Testing a bound from the variance for a hindered plane rotor

(a) A plane rotor has H = −d²/dθ² + V with V = (1/4) cos θ, on 2π-periodic functions and in units of its rotational constant. E₀ is its lowest energy. The ground state has no node, so work among states even in θ. With c = cos θ ∈ [−1, 1], V = c/4. The state ψ = 1 + c has mean energy η and variance σ². Let C = η − σ², which is Temple's formula with the free problem's first spacing. Prove or refute the claim E₀ ≥ C.
(b) As in (a), with V = (1/2) cos θ (which becomes c/2).
(c) As in (a), with V = 4 cos θ (which becomes 4c).

Bounds are rounded outwards (lower ones down, upper ones up), and in the proof C is rounded towards E₀. Gaps and percentages come from the rounded numbers as printed.

(a) For ψ = 1 + c, Hψ = c²/4 + 5c/4. Averaging over the normalized measure, ⟨cⁿ⁺²⟩/⟨cⁿ⟩ = (n + 1)/(n + 2) and odd moments vanish, so ⟨c²⟩ = 1/2 and ⟨c⁴⟩ = 3/8. Then
  ‖ψ‖² = ⟨c² + 2c + 1⟩ = 1/2 + 1 = 3/2
  (ψ, Hψ) = ⟨c³/4 + 3c²/2 + 5c/4⟩ = 3/4
  ‖Hψ‖² = ⟨c⁴/16 + 5c³/8 + 25c²/16⟩ = 3/128 + 25/32 = 103/128
so η = (3/4)/(3/2) = 1/2 and σ² = (103/128)/(3/2) − (1/2)² = 55/192. So C = 1/2 − (55/192) = 41/192 > 0.2135. Temple's inequality would need a proof that the rest of the spectrum in this sector lies above 1/2 + 1 = 3/2.

Take ψ = 1 − c/4, so that ψ′ = (1/4) sin θ. Averaging over the normalized measure, ⟨cⁿ⁺²⟩/⟨cⁿ⟩ = (n + 1)/(n + 2) and odd moments vanish, so ⟨c²⟩ = 1/2. Then
  norm = ⟨c²/16 − c/2 + 1⟩ = 1/32 + 1 = 33/32
  kinetic = ⟨−c²/16 + 1/16⟩ = −1/32 + 1/16 = 1/32
  potential = ⟨c³/64 − c²/8 + c/4⟩ = −1/16
and E₀ ≤ (1/32 − 1/16)/(33/32) = −1/33 < −0.0303. That is less than C, so the claim is false.

A valid lower bound. For real W(θ), integrating ‖ψ′ + Wψ‖² by parts gives H = A†A + U, with A = d/dθ + W and U = V + W′ − W². As A†A ≥ 0, E₀ ≥ inf U, and a number lies under U if the difference can be written with no negative term. With W = (bc + a) sin θ, U = b²c⁴ + 2abc³ + (a² − b² + 2b)c² + (−2ab + a + 1/4)c − a² − b, and inf U is largest near a = −0.243 and b = −0.0264. For W = (−3c/125 − 6/25) sin θ,
  W′ = −6c²/125 − 6c/25 + 3/125 and W² = −9c⁴/15625 − 36c³/3125 − 891c²/15625 + 36c/3125 + 36/625
  U = 9c⁴/15625 + 36c³/3125 + 141c²/15625 − 19c/12500 − 21/625
  U + 17/500 = (c + 1)[(36/15625)(c − 5/12)² + c²(9c/15625 + 27/3125)] ≥ 0
so E₀ ≥ −17/500 = −0.034.

So −0.0340 ≤ E₀ ≤ −0.0303, a gap of 1.7% of the zero-point energy (0.220). Numerically (uncertified) E₀ ≈ −0.03044. On the same scale the lower bound misses it by 1.6%, and the upper by 0.064%. C ≈ 0.21354 lies above the numerical E₀ by 111% of that scale. The next level in this sector is near 1.03, against η ≈ 0.500.

(b) For ψ = 1 + c, (H − 1)ψ = c²/2 + c/2 − 1. Averaging over the normalized measure, ⟨cⁿ⁺²⟩/⟨cⁿ⟩ = (n + 1)/(n + 2) and odd moments vanish, so ⟨c²⟩ = 1/2 and ⟨c⁴⟩ = 3/8. Then
  ‖ψ‖² = ⟨c² + 2c + 1⟩ = 1/2 + 1 = 3/2
  (ψ, (H − 1)ψ) = ⟨c³/2 + c² − c/2 − 1⟩ = 1/2 − 1 = −1/2
  ‖(H − 1)ψ‖² = ⟨c⁴/4 + c³/2 − 3c²/4 − c + 1⟩ = 3/32 − 3/8 + 1 = 23/32
so η = 1 + (−1/2)/(3/2) = 2/3 and σ² = (23/32)/(3/2) − (1/3)² = 53/144. So C = 2/3 − (53/144) = 43/144 > 0.2986. Temple's inequality would need a proof that the rest of the spectrum in this sector lies above 2/3 + 1 = 5/3.

Take ψ = 1 − c/2, so that ψ′ = (1/2) sin θ. Averaging over the normalized measure, ⟨cⁿ⁺²⟩/⟨cⁿ⟩ = (n + 1)/(n + 2) and odd moments vanish, so ⟨c²⟩ = 1/2. Then
  norm = ⟨c²/4 − c + 1⟩ = 1/8 + 1 = 9/8
  kinetic = ⟨−c²/4 + 1/4⟩ = −1/8 + 1/4 = 1/8
  potential = ⟨c³/8 − c²/2 + c/2⟩ = −1/4
and E₀ ≤ (1/8 − 1/4)/(9/8) = −1/9 < −0.1111. That is less than C, so the claim is false.

A valid lower bound. With W = (bc + a) sin θ, U = b²c⁴ + 2abc³ + (a² − b² + 2b)c² + (−2ab + a + 1/2)c − a² − b, and inf U is largest near a = −0.444 and b = −0.0703. For W = (−3c/40 − 9/20) sin θ,
  W′ = −3c²/20 − 9c/20 + 3/40 and W² = −9c⁴/1600 − 27c³/400 − 63c²/320 + 27c/400 + 81/400
  U = 9c⁴/1600 + 27c³/400 + 3c²/64 − 7c/400 − 51/400
  U + 13/100 = (c − 1/6)²[(c + 1)(9c/1600 + 51/800) + 7/3200] + (1/256)(c + 49/150)² + 161/640000 ≥ 0
so E₀ ≥ −13/100 = −0.13.

So −0.1300 ≤ E₀ ≤ −0.1111, a gap of 4.9% of the zero-point energy (0.386). Numerically (uncertified) E₀ ≈ −0.11378. On the same scale the lower bound misses it by 4.2%, and the upper by 0.69%. C ≈ 0.29861 lies above the numerical E₀ by 107% of that scale. The next level in this sector is near 1.09, against η ≈ 0.667.

(c) For ψ = 1 + c, (H − 3)ψ = 4c² + 2c − 3. Averaging over the normalized measure, ⟨cⁿ⁺²⟩/⟨cⁿ⟩ = (n + 1)/(n + 2) and odd moments vanish, so ⟨c²⟩ = 1/2 and ⟨c⁴⟩ = 3/8. Then
  ‖ψ‖² = ⟨c² + 2c + 1⟩ = 1/2 + 1 = 3/2
  (ψ, (H − 3)ψ) = ⟨4c³ + 6c² − c − 3⟩ = 3 − 3 = 0
  ‖(H − 3)ψ‖² = ⟨16c⁴ + 16c³ − 20c² − 12c + 9⟩ = 6 − 10 + 9 = 5
so η = 3 and σ² = 5/(3/2) = 10/3. So C = 3 − (10/3) = −1/3 > −0.334. Temple's inequality would need a proof that the rest of the spectrum in this sector lies above 3 + 1 = 4.

Take ψ = 1 − c, so that ψ′ = sin θ. Averaging over the normalized measure, ⟨cⁿ⁺²⟩/⟨cⁿ⟩ = (n + 1)/(n + 2) and odd moments vanish, so ⟨c²⟩ = 1/2. Then
  norm = ⟨c² − 2c + 1⟩ = 1/2 + 1 = 3/2
  kinetic = ⟨−c² + 1⟩ = −1/2 + 1 = 1/2
  potential = ⟨4c³ − 8c² + 4c⟩ = −4
and E₀ ≤ (1/2 − 4)/(3/2) = −7/3 < −2.333. That is less than C, so the claim is false.

A valid lower bound. With W = (bc + a) sin θ, U = b²c⁴ + 2abc³ + (a² − b² + 2b)c² + (−2ab + a + 4)c − a² − b, and inf U is largest near a = −1.66 and b = −0.333. For W = (−13c/40 − 33/20) sin θ,
  W′ = −13c²/20 − 33c/20 + 13/40 and W² = −169c⁴/1600 − 429c³/400 − 4187c²/1600 + 429c/400 + 1089/400
  U = 169c⁴/1600 + 429c³/400 + 3147c²/1600 + 511c/400 − 959/400
  U + 107/40 = (c + 1)[(c + 2/3)²(169c/1600 + 6959/30000) + (23763/40000)(c + 434/801)²] ≥ 0
so E₀ ≥ −107/40 = −2.675.

So −2.675 ≤ E₀ ≤ −2.333, a gap of 25% of the zero-point energy (1.35). Numerically (uncertified) E₀ ≈ −2.6517. On the same scale the lower bound misses it by 1.7%, and the upper by 24%. C ≈ −0.3333 lies above the numerical E₀ by 172% of that scale. The next level in this sector is near 2.03, against η ≈ 3.00.